Stretching zero-point energy of methoxyacetonitrile

Consider the 9 bonds of methoxyacetonitrile (SMILES COCC#N), with the dihedral C–C–O–C near 70°, leaving out all other motion: 1 is C–O (1.412 Å, a = 2 Å⁻¹); 2 is C–O (1.396 Å, a = 2.07 Å⁻¹); 3 is C–C (1.482 Å, a = 1.94 Å⁻¹); 4 is C–N (1.158 Å, a = 2.15 Å⁻¹); 5 is C–H (1.106 Å, a = 1.96 Å⁻¹); 6 is C–H (1.108 Å, a = 1.97 Å⁻¹); 7 is C–H (1.099 Å, a = 1.92 Å⁻¹); 8 is C–H (1.101 Å, a = 1.94 Å⁻¹); 9 is C–H (1.110 Å, a = 1.98 Å⁻¹). With Δrᵢ a bond's extension and aᵢ its Morse parameter, let xᵢ = aᵢΔrᵢ ∈ ℝ, pᵢ = −i∂/∂xᵢ and yᵢ = 1 − exp(−xᵢ). Wilson's kinetic matrix and B3LYP/def2-SVP force constants, rounded and without couplings under 0.4%, give symmetric matrices g and f. In cm⁻¹, H = p·gp + y·fy, with

p·gp = 9.83p₁² + 10.5p₂² + 10.6p₃² + 12.1p₄² + 69.7p₅² + 70.4p₆² + 66.8p₇² + 68.2p₈² + 71.1p₉² − 3.6p₁p₂ − 4.1(p₁p₅ + p₁p₆) − 3.2(p₁p₇ + p₈p₉) − 4.5p₂p₃ − 3.4(p₂p₈ + p₅p₆ + p₅p₇ + p₆p₇) − 4.4p₂p₉ − 12p₃p₄ − 3.3(p₃p₈ + p₃p₉),
y·fy = 34700y₁² + 34300y₂² + 31100y₃² + 109000y₄² + 33400y₅² + 32600y₆² + 37000y₇² + 35400y₈² + 31700y₉² + 1000y₁y₂ + 3100y₁y₅ + 3400(y₁y₆ + y₂y₉) + 2000y₁y₇ − 330y₁y₈ + 8400y₂y₃ − 340y₂y₅ − 360y₂y₇ + 2300y₂y₈ + 1800y₃y₈ + 1900y₃y₉ + 540y₅y₆ + 390y₅y₇ + 380y₆y₇ + 570y₈y₉.

Bound its lowest eigenvalue E. All claims are about this model, not about experiment.

Bounds, including any figure marked "at least", are rounded outwards (lower ones down, upper ones up); within lower bounds, ε and d·η/2 are rounded up, and the bonds' energies down. The percentages below come from the printed numbers.

Uncoupled, each bond would be a Morse oscillator with energy √(gᵢᵢfᵢᵢ) − gᵢᵢ/4, in all 581.581 + 597.500 + 571.510 + 1145.409 + 1508.347 + 1497.339 + 1555.432 + 1536.745 + 1483.514 = 10477.377. Since |2gᵢⱼpᵢpⱼ| ≤ ε(gᵢᵢpᵢ² + gⱼⱼpⱼ²) for ε = |gᵢⱼ|/√(gᵢᵢgⱼⱼ), and likewise for f, paying for the cross terms leaves the shares (0.602, 0.463, 0.133, 0.47, 0.871, 0.872, 0.887, 0.851, 0.835) of the gᵢᵢ and (0.855, 0.758, 0.812, 1, 0.933, 0.934, 0.954, 0.924, 0.908) of the fᵢᵢ. So E ≥ 417.52 + 354.3 + 188.33 + 785.9 + 1360.25 + 1351.83 + 1431.37 + 1363.31 + 1292.38 = 8545.19, and with one quantum in bond 3 the next level is at least 8919.74.

Completing a square with any vector field F(x) gives p·gp ≥ div F − F·g⁻¹F. Take F = N(y − η) for a matrix N with diagonal d, so that div F = Σdᵢ(1 − yᵢ), and put η = f⁻¹d/2. What remains is a quadratic form, and

E ≥ tr N − d·η/2 whenever f − Nᵀg⁻¹N ⪰ 0.

For N = diag(467.1, 424.5, 267.8, 793.4, 1466.2, 1459.5, 1512, 1469.6, 1418) that matrix has the pivots 11300, 13900, 20800, 21300, 2200, 1760, 1160, 2040, 2.40, and E ≥ 9278.1 − 81.08. The choice N = √(gf) makes the matrix vanish. Its trace is half the sum of the harmonic frequencies 884.2, 1080.2, 1265.2, 2390.3, 2992.1, 2993.7, 3066.2, 3110.5, 3156.6, which before their rounding is at least 10469.52. It has d = (574.88, 583.99, 520.71, 1128.63, 1524.46, 1513.56, 1571.27, 1552.53, 1499.50) and η = (0.00559, 0.00603, 0.00624, 0.00518, 0.0223, 0.0226, 0.0209, 0.0214, 0.0229), whose unrounded values give d·η/2 ≤ 92.26.

From above, take the product of exp(−bᵢ(1 − mᵢ)xᵢ + bᵢyᵢ), with b = (59.41, 57.15, 54.17, 94.91, 21.89, 21.52, 23.53, 22.78, 21.12) and means ⟨y⟩ = m = (0.00572, 0.00616, 0.00708, 0.00527, 0.0223, 0.0226, 0.0209, 0.0214, 0.0229). Its energy is 5194.28 (kinetic) + 5194.50 (variances) + 92.90 (m·fm). Ritz's method multiplies it by polynomials in y. Each distance below is to the best opposite bound, 10377.26 or 10377.66, relative to the anharmonic correction 92.26.

method | bound | distance | time
N diagonal | ≥ 9197.02 | 1280% | 40 ms
N on bonds that meet (37 entries) | ≥ 10341.7 | 39% | 90 ms
N full (81 entries) | ≥ 10377.26 | 0.43% | 30 ms
degree 0 (1 function) | ≤ 10481.7 | 113% | 60 ms
degree 2 (55 functions) | ≤ 10385.1 | 8.5% | 80 ms
degree 4 (715 functions) | ≤ 10378.20 | 1.0% | 100 ms
degree 6 (5005 functions) | ≤ 10377.66 | 0.43% | 400 ms

Temple's inequality cannot start, since 8919.74 is 1460 below the trial energy. So 10377.26 ≤ E ≤ 10377.66 for methoxyacetonitrile, and the uncoupled value is too high by at least 99.

Forcing some entries of N to zero, and maximizing its trace again, shows what the 5 kinds of pair with the largest |NᵢⱼNⱼᵢ| are worth; the loss is the fall in the lower bound. Couplings are relative to the geometric mean of the diagonal, and the correlation of the y's is the Ritz state's.

pairs | bonds | in g | in f | correlation | loss
(3,4) | C–C, C–N | −0.530 | 0 | −0.271 | 450
(1,2) | C–O, C–O | −0.177 | 0.014 | −0.098 | 87
(2,3) | C–O, C–C | −0.213 | 0.129 | −0.181 | 48
(1,6) | C–O, C–H | −0.078 | 0.051 | −0.058 | 24
(2,9) | C–O, C–H | −0.081 | 0.052 | −0.058 | 21

For other masses, recalculate the full N, and the Ritz value at degree 6 with b and m adapted to the new g. A deuteron on bond 5 makes g₅₅ = 37.6 and 9978.32 ≤ E ≤ 9978.71. A deuteron on bond 6 makes g₆₆ = 37.97 and 9981.12 ≤ E ≤ 9981.52. A deuteron on bond 7 makes g₇₇ = 35.99 and 9965.51 ≤ E ≤ 9965.90. A deuteron on bond 8 makes g₈₈ = 36.75 and 9969.44 ≤ E ≤ 9969.84. A deuteron on bond 9 makes g₉₉ = 38.34 and 9983.45 ≤ E ≤ 9983.85. In this model deuterium therefore prefers bond 7 (C–H), by at least 3.5 cm⁻¹.

Gaps and ratios use the printed bounds unless stated. Intermediate decimals and uncertified values are each rounded from full precision. The final lower bound is that of the full N, kept to eight decimals.